The size of the ground state of a potential that changes its power, from energies alone

In the continuum in three dimensions, H = −∇² + V(r) (ħ = 1, mass ½), with V(r) = 30(1 + r²)^(3/4). Without its wavefunction, bound the ground state's kinetic energy ⟨T⟩, ⟨r²⟩, ⟨1/r⟩, the probability P of r < 0.6, and the polarizability α, defined by the second-order shift −½αF² under a potential Fz. Each gap is relative to the middle of its interval.

Bounds are rounded outwards (lower ones down, upper ones up), and the least transition energy Δ is rounded down. Gaps and other percentages come from the printed numbers.

Validated node counts give 43.841147 < E < 43.841148 for the ground state, and put the lowest p level above 52.846443. So every dipole transition costs at least Δ = 9.00529. The Thomas–Reiche–Kuhn sum Σ(Eₙ − E)|⟨n|z|0⟩|² = 1 then gives ⟨r²⟩ ≤ 3/Δ ≤ 0.33314 and ⟨T⟩ ≥ 3Δ/4 ≥ 6.7539 (Bertlmann–Martin).

For any f, the ground-state energy E(δ) of H + δf is concave in δ, with slope ⟨f⟩ at 0. So ⟨f⟩ lies between (E(δ) − E)/δ and (E − E(−δ))/δ, which need only lower bounds on E(±δ) and the upper bound on E. A numerical wavefunction was used to choose the size of δ, but any δ gives valid bounds.

For f = T, which changes the mass:
δ | E(δ) above | lower | E(−δ) above | upper | gap
0.1 | 44.4999 | 6.58 | 43.1470 | 6.95 | 5.5%
0.02 | 43.975565 | 6.720 | 43.705320 | 6.792 | 1.1%
0.004 | 43.868142 | 6.748 | 43.814095 | 6.764 | 0.24%

For f = r², H − δf is unbounded below, which gives no upper bound:
δ | E(δ) above | lower
2 | 44.49108 | 0.3249
0.4 | 43.973711 | 0.3314
0.08 | 43.867768 | 0.33275

For f = 1/r:
δ | E(δ) above | lower | E(−δ) above | upper | gap
0.5 | 45.02305 | 2.363 | 42.61956 | 2.444 | 3.4%
0.1 | 44.08061 | 2.394 | 43.60009 | 2.411 | 0.71%
0.02 | 43.889166 | 2.4009 | 43.793064 | 2.4042 | 0.14%

For P, f is 1 inside r = 0.6 and 0 outside:
δ | E(δ) above | lower | E(−δ) above | upper | gap
1 | 44.4780 | 0.636 | 43.1864 | 0.655 | 2.9%
0.2 | 43.969971 | 0.6441 | 43.711608 | 0.6477 | 0.56%
0.04 | 43.866969 | 0.64552 | 43.815296 | 0.64630 | 0.12%

From ⟨T⟩ ≤ 6.764, Heisenberg's inequality gives ⟨r²⟩ ≥ 2.25/⟨T⟩ ≥ 0.33264, and its Coulomb version gives ⟨1/r⟩ ≤ √⟨T⟩ ≤ 2.6008. The first is exact for a Gaussian and the second for an exponential. At the uncertified true values, ⟨T⟩ ≈ 6.7558, ⟨r²⟩ ≈ 0.33311 and ⟨1/r⟩ ≈ 2.4026, these two inequalities miss by at most 0.02% and 8.2%, while the sum rule misses ⟨r²⟩ by at most 0.02% and ⟨T⟩ by 0.028%.

Altogether 0.33275 ≤ ⟨r²⟩ ≤ 0.33314. Since α = 2Σ|⟨n|z|0⟩|²/(Eₙ − E), Cauchy–Schwarz with the sum rule gives α ≥ ⟨r²⟩²/4.5 ≥ 0.024605 (Kirkwood), and replacing each denominator by Δ gives α ≤ 2⟨r²⟩/(3Δ) ≤ 0.024663.

The same steps for other parameters, each with its own small δ:
- V = 0.5(1 + r²)^(3/4) has Δ = 0.99717 and 0.7478 ≤ ⟨T⟩ ≤ 0.75, so 3.000 ≤ ⟨r²⟩ ≤ 3.009, which miss the uncertified 3.0068 by 0.23% and 0.073%. Concavity gives ⟨r²⟩ ≥ 3.003, so 2.00 ≤ α ≤ 2.02.
- V = 4(1 + r²)^(3/4) has Δ = 3.1015 and 2.326 ≤ ⟨T⟩ ≤ 2.331, so 0.9652 ≤ ⟨r²⟩ ≤ 0.9673, which miss the uncertified 0.96698 by 0.18% and 0.033%. Concavity gives ⟨r²⟩ ≥ 0.9658, so 0.207 ≤ α ≤ 0.208.